A quantum dot of 17 unit cubes in two layers

Layer 1:
· · A B
C D E F
G H I J

Layer 2:
· · K ·
L M N ·
O · P Q

Layers are stacked along z, with x to the right and y up the page. Bound the lowest eigenvalue λ of the continuum −∇² in the union of A to Q, with ψ = 0 on its surface. How is the kinetic energy shared between the directions?

Bounds, including the ranges in percent, are rounded outwards (lower ones down, upper ones up). Gaps and those ranges come from the printed bounds.

Enlarging the dot lowers λ, so the enclosing 4×3×2 box gives λ ≥ π²(1/16 + 1/9 + 1/4) ≥ 4.180. The ball of the same volume 17, with a radius just under 1.5951, lies lower too (Faber–Krahn), so λ ≥ π²/1.5951² ≥ 3.879. Along a wall-to-wall chord of length ℓ, the kinetic energy is at least π²/ℓ² per unit probability. Summed over the axis-parallel chords through a point, 1/ℓ² is 1/16 + 1/9 + 1/4 = 61/144 in E, I and J; 1/9 + 1/9 + 1/4 = 17/36 in N; 1/16 + 1/4 + 1/4 = 9/16 in C, D and G; 1/9 + 1/4 + 1/4 = 11/18 in A, L and P; 1/16 + 1/9 + 1 = 169/144 in F; 1/16 + 1/4 + 1 = 21/16 in H; and no less in B, K, M, O and Q. So λ ≥ 61π²/144 ≥ 4.180.

A plane section, which costs at least its own lowest level (certified separately), can replace two of the chords. Each cube then pays for its section and for the chord normal to it.

normal | sections and their lower bounds | a cheapest cube | λ ≥
x | AEIKNP 3.56; CGLO 4.93; BFJQ 9.35; DHM 9.58 | E: 3.56 + π²/16 | 4.17
y | CDEFLMN 3.49; GHIJOPQ 4.69; ABK 9.58 | E: 3.49 + π²/9 | 4.58
z | ABCDEFGHIJ 2.53; KLMNOPQ 7.59 | A: 2.53 + π²/4 | 4.99

The inscribed 4×2×1 box CDEFGHIJ gives λ ≤ 21π²/16 ≤ 12.96. A better trial state mixes the normalized ground states of four boxes, each extended by zero: u₁ on CDEFGHIJ (4×2×1, level 12.96), u₂ on AEIKNP (1×3×2, level 13.44), u₃ on CDELMN (3×1×2, level 13.44) and u₄ on IJPQ (2×1×2, level 14.81). Where they overlap, (∫uᵢuⱼ, ∫∇uᵢ·∇uⱼ) is (0.281, 1.18) for u₁u₂; (0.321, 1.79) for u₁u₃; (0.216, 1.21) for u₁u₄; (0.256, 1.20) for u₂u₃; (0.214, 1.30) for u₂u₄. These are rounded to the safe side, and ψ = 10u₁ + 9u₂ + 8u₃ + 4u₄ has ∫ψ² ≥ 432.492 and ∫|∇ψ|² ≤ 4343.76, so λ ≤ 10.05.

Hersch's method gives each shared face its own number p, and adds p∫ψ² over that face to the energy on one side and −p∫ψ² on the other, which changes nothing in total. Each cube then separates into intervals with these Robin coefficients at their ends (∞ at walls), and λ is at least the lowest cube's level. The table gives each interval's two coefficients and its ground state, with rounded constants and coordinates measured within the cube, and adds up the exact levels, each rounded down.

cube | x ends: ground state | y | z | level ≥
A | (∞, 2): sin(2.29x) | (−1.5, ∞): sinh(1.29(1−y)) | (∞, 0.9): sin(1.99z) | 5.23 − 1.66 + 3.97 = 7.54
B | (−2, ∞): sinh(1.92(1−x)) | (−0.6, ∞): sin(1.05(1−y)) | (∞, ∞): sin(πz) | −3.67 + 1.10 + 9.86 = 7.29
C | (∞, −0.9): sin(0.542x) | (0.6, ∞): sin(1.88(1−y)) | (∞, 0.7): sin(1.92z) | 0.29 + 3.53 + 3.68 = 7.50
D | (0.9, −1): cosh(1.02x + 1.4) | (1.3, ∞): sin(2.12(1−y)) | (∞, 0.8): sin(1.96z) | −1.04 + 4.49 + 3.83 = 7.28
E | (1, 1.7): cos(1.46x − 0.60) | (0.3, 1.5): cos(1.16y − 0.25) | (∞, 0.8): sin(1.96z) | 2.13 + 1.35 + 3.83 = 7.31
F | (−1.7, ∞): sinh(1.55(1−x)) | (−0.5, 0.6): sinh(0.440(1−y) + 0.94) | (∞, ∞): sin(πz) | −2.42 − 0.20 + 9.86 = 7.24
G | (∞, −0.4): sin(1.26x) | (∞, −0.6): sin(1.05y) | (∞, 1.4): sin(2.15z) | 1.59 + 1.10 + 4.61 = 7.30
H | (0.4, −1.2): cosh(1.30x + 0.32) | (∞, −1.3): sinh(0.978y) | (∞, ∞): sin(πz) | −1.69 − 0.96 + 9.86 = 7.21
I | (1.2, 1): cos(1.36x − 0.72) | (∞, −0.3): sin(1.35y) | (∞, 0.7): sin(1.92z) | 1.84 + 1.82 + 3.68 = 7.34
J | (−1, ∞): (1−x) | (∞, 0.5): sin(1.84y) | (∞, 0.9): sin(1.99z) | 3.37 + 3.97 = 7.34
K | (∞, ∞): sin(πx) | (−1.8, ∞): sinh(1.68(1−y)) | (−0.9, ∞): sin(0.542(1−z)) | 9.86 − 2.82 + 0.29 = 7.33
L | (∞, −0.3): sin(1.35x) | (1.4, ∞): sin(2.15(1−y)) | (−0.7, ∞): sin(0.921(1−z)) | 1.82 + 4.61 + 0.84 = 7.27
M | (0.3, −1.7): cosh(1.77x + 0.17) | (∞, ∞): sin(πy) | (−0.8, ∞): sin(0.759(1−z)) | −3.14 + 9.86 + 0.57 = 7.29
N | (1.7, ∞): sin(2.22(1−x)) | (0.5, 1.8): cos(1.31y − 0.37) | (−0.8, ∞): sin(0.759(1−z)) | 4.94 + 1.71 + 0.57 = 7.22
O | (∞, ∞): sin(πx) | (∞, −1.4): sinh(1.14y) | (−1.4, ∞): sinh(1.14(1−z)) | 9.86 − 1.31 − 1.31 = 7.24
P | (∞, 1.8): sin(2.25x) | (∞, −0.5): sin(1.17y) | (−0.7, ∞): sin(0.921(1−z)) | 5.04 + 1.35 + 0.84 = 7.23
Q | (−1.8, ∞): sinh(1.68(1−x)) | (∞, ∞): sin(πy) | (−0.9, ∞): sin(0.542(1−z)) | −2.82 + 9.86 + 0.29 = 7.33

Hence λ ≥ 7.21, set by H, which beats the planes' 4.99. Subdividing tightens this. Each row below uses the optimal p on its grid for the lower bound, and Rayleigh–Ritz with piecewise triquadratic functions for the upper one. Graded parts grow as 1:3:5 from both ends.

parts per side | numbers p | functions | lower | upper | gap/upper | time
1 | 26 | 53 | 7.31 | 8.60 | 15% | 10 ms
2 equal | 308 | 723 | 7.60 | 8.40 | 9.5% | 60 ms
4 equal | 2864 | 7175 | 7.91 | 8.31 | 4.8% | 0.7 s
4 graded | 2864 | 7175 | 8.01 | 8.28 | 3.3% | 0.8 s
6 graded | 10116 | 25883 | 8.12 | 8.26 | 1.7% | 9.0 s

Let T be the ground state's kinetic energy along one axis. Multiplying that term by t is the same as dividing lengths along the axis by √t, and the new level is at most 8.26 + (t − 1)T.

axis | t | lower | upper | hence
x | 0.64 | 7.03 | 7.25 | T ≤ 3.42
x | 1.44 | 8.80 | 9.10 | T ≥ 1.22
y | 0.64 | 7.03 | 7.27 | T ≤ 3.42
y | 1.44 | 8.89 | 9.18 | T ≥ 1.43
z | 0.64 | 6.59 | 6.80 | T ≤ 4.64
z | 1.44 | 9.44 | 9.74 | T ≥ 2.68

With 8.12 ≤ λ ≤ 8.26, T is 14% to 43% of λ along x (the best trial state has 27.6%), 17% to 43% of λ along y (the best trial state has 28.4%) and 32% to 58% of λ along z (the best trial state has 44.0%).